TM gap above band 2 of a hexagonal photonic crystal of round rods, with plane group p6mm

Light in the plane of an infinite crystal obeys −∇²E = (2πν)² εE, for the field perpendicular to the plane, where ν is 1 over the vacuum wavelength. The cell is spanned by two unit vectors 120° apart. With centres in fractional coordinates, ε = 9 in discs of radius 0.14 centred at (1/3, 2/3) and (2/3, 1/3); and ε = 1 elsewhere. Bound max ν₂(k) and min ν₃(k) over the Brillouin zone.

Bounds, including that on |k|, are rounded outwards (lower ones down, upper ones up). So are the percentages that bound gap/midgap, which come from the printed bounds on ν.

Wave vectors are listed in the reciprocal basis, so exp(2πi G·r) is periodic for integers G = (h, j), and |G|² = (4/3)[h² + hj + j²]. The discs fill f = 2×π×0.14²/(√3/2) ≈ 0.1422 of the cell. So ε has mean 2.138 and Fourier coefficients 8 × f F S, where F = 2J₁(x)/x at x = 2π|G| × radius, and S is the mean of exp(−2πi G·r) over the centres. These are the first few, with each entry calculated from unrounded values:

G | G² | x | F | S | coefficient
(1, 0) | 4/3 | 1.02 | 0.876 | −0.5 | −0.499
(1, 1) | 4 | 1.76 | 0.660 | 1 | 0.751
(2, 0) | 16/3 | 2.03 | 0.566 | −0.5 | −0.322
(2, 1) | 28/3 | 2.69 | 0.332 | −0.5 | −0.189
(3, 0) | 12 | 3.05 | 0.211 | 1 | 0.240
(2, 2) | 16 | 3.52 | 0.074 | 1 | 0.084
(3, 1) | 52/3 | 3.66 | 0.038 | −0.5 | −0.022

Write [g] for a function's matrix in the kept plane waves. Ritz's method, with [ε], gives upper bounds. By Cauchy–Schwarz, multiplication by a positive g is at least the operator that is [1/g]⁻¹ on those waves and 0 on the rest. Apply that to g = c − ε, with a constant c > 9. The omitted waves then decouple and see ε = c. So replacing [ε] by c − [1/g]⁻¹ gives lower bounds, so long as each omitted wave has |k + G|² ≥ cν².

For example, at k = (1/2, 0) keep the two waves with |k + G|² = 1/3, the next having 1. The better standing wave puts 0.1422 + 0.0623 of its square in the discs, so ν₁² ≤ (1/3)/(0.2045×9 + 0.7955×1), or ν₁ ≤ 0.356. For ν = 0.274, c ≈ 13.32, and the replacement's larger eigenvalue is c − 1/(0.2045×0.23148 + 0.7955×0.081169) ≈ 4.384, at most |k|²/ν² ≈ 4.440. So ν₁ ≥ 0.274 there.

Symmetry and time reversal leave 1/12 of the zone, a triangle with corners Γ = (0, 0), M = (1/2, 0) and K = (1/3, 1/3). There |k| ≤ 0.667, so c = (least omitted |G| − 0.667)²/0.86², rounded down, serves up to ν = 0.86. Where a coarse search puts the edges:

waves | next G² | c | ν₂ at Γ | ν₃ at K | time
13 | 16/3 | 3.64 | ≤ 0.519, no lower bound | ≤ 0.617, no lower bound | 3 ms
43 | 52/3 | 16.5 | [0.478, 0.493] | [0.587, 0.607] | 9 ms
121 | 48 | 53 | [0.4897, 0.4918] | [0.6023, 0.6048] | 32 ms
349 | 388/3 | 154 | [0.49124, 0.49166] | [0.60402, 0.60445] | 0.3 s

With 349 waves, the symmetry points and corners have:

k | vacuum ν² | ν₂ | ν₃
Γ | 0, 4/3 (×6) | [0.491, 0.492] | [0.808, 0.809]
M | 1/3 (×2), 1 (×2) | [0.389, 0.391] | [0.659, 0.660]
K | 4/9 (×3) | [0.377, 0.378] | [0.604, 0.605]

The quadratic form is convex in k. So on a triangle, the top Ritz value in the centre's two lowest states is greatest at a corner, and bounds ν₂ from above. Five triangles give ν₂ ≤ 0.4967:

corners | its ν there
Γ, (1/8, 0), (1/12, 1/12) | 0.4967, 0.4863, 0.4852
(1/12, 1/12), (1/4, 0), (1/6, 1/6) | 0.4871, 0.4689, 0.4605
(1/8, 0), (1/4, 0), (1/12, 1/12) | 0.4863, 0.4691, 0.4853
(1/6, 1/6), M, K | 0.4755, 0.4070, 0.4084
(1/4, 0), M, (1/6, 1/6) | 0.4698, 0.4041, 0.4699

For ν₃, take the lower-bound form, replace it by its tangent in k at the centre, and add a large penalty, of rank two, on its own two lowest states there. The least eigenvalue is then at most ν₃², and concave in k, so it's least at a corner. Five triangles give ν₃ ≥ 0.5784:

corners | its ν there
Γ, M, (1/6, 1/6) | 0.7657, 0.5813, 0.6841
(1/6, 1/6), (1/3, 1/12), (1/4, 1/4) | 0.6854, 0.6584, 0.6238
(1/4, 1/4), (1/3, 1/12), K | 0.6276, 0.6506, 0.5797
(1/3, 1/12), (5/12, 1/6), K | 0.6497, 0.6259, 0.5784
(1/3, 1/12), M, (5/12, 1/6) | 0.6577, 0.6538, 0.6224

Now bisect the worst cell repeatedly, each half keeping its parent's bound if that is better.

triangles | max ν₂ ≤ | min ν₃ ≥ | gap/midgap ≥ | time
1 + 1 | 0.5653 | 0.5240 | not proved | 93 ms
5 + 5 | 0.4967 | 0.5784 | 15.1% | 0.6 s
20 + 20 | 0.4917 | 0.6038 | 20.4% | 2.4 s
20 + 80 | 0.4917 | 0.6040 | 20.4% | 8.6 s

So 0.4917 < ν < 0.6040 has no TM mode. Conversely ν₂ ≥ 0.49124 at Γ and ν₃ ≤ 0.60445 at K, which encloses both edges and limits the ratio to 20.7%. Before rounding, the cutoff's uncertainty in those two levels makes up nearly all of the enclosures' combined width. Those two Ritz states hold 94% and 28% of their electric energy where ε = 9.

TE modes fill this gap: band 1 runs from 0 at Γ to above 0.546 at K and band 2 runs from below 0.535 at M to above 0.808 at Γ.

With 151 waves and other sizes:

radius | max ν₂ | min ν₃
0.125 | [0.517, 0.521] | [0.624, 0.628]
0.135 | [0.498, 0.501] | [0.610, 0.613]
0.145 | [0.481, 0.484] | [0.593, 0.596]
0.155 | [0.466, 0.469] | [0.574, 0.577]

Raising ε anywhere lowers every frequency, so 0.521 < ν < 0.574 stays free of TM modes even if each radius errs independently by up to 0.015.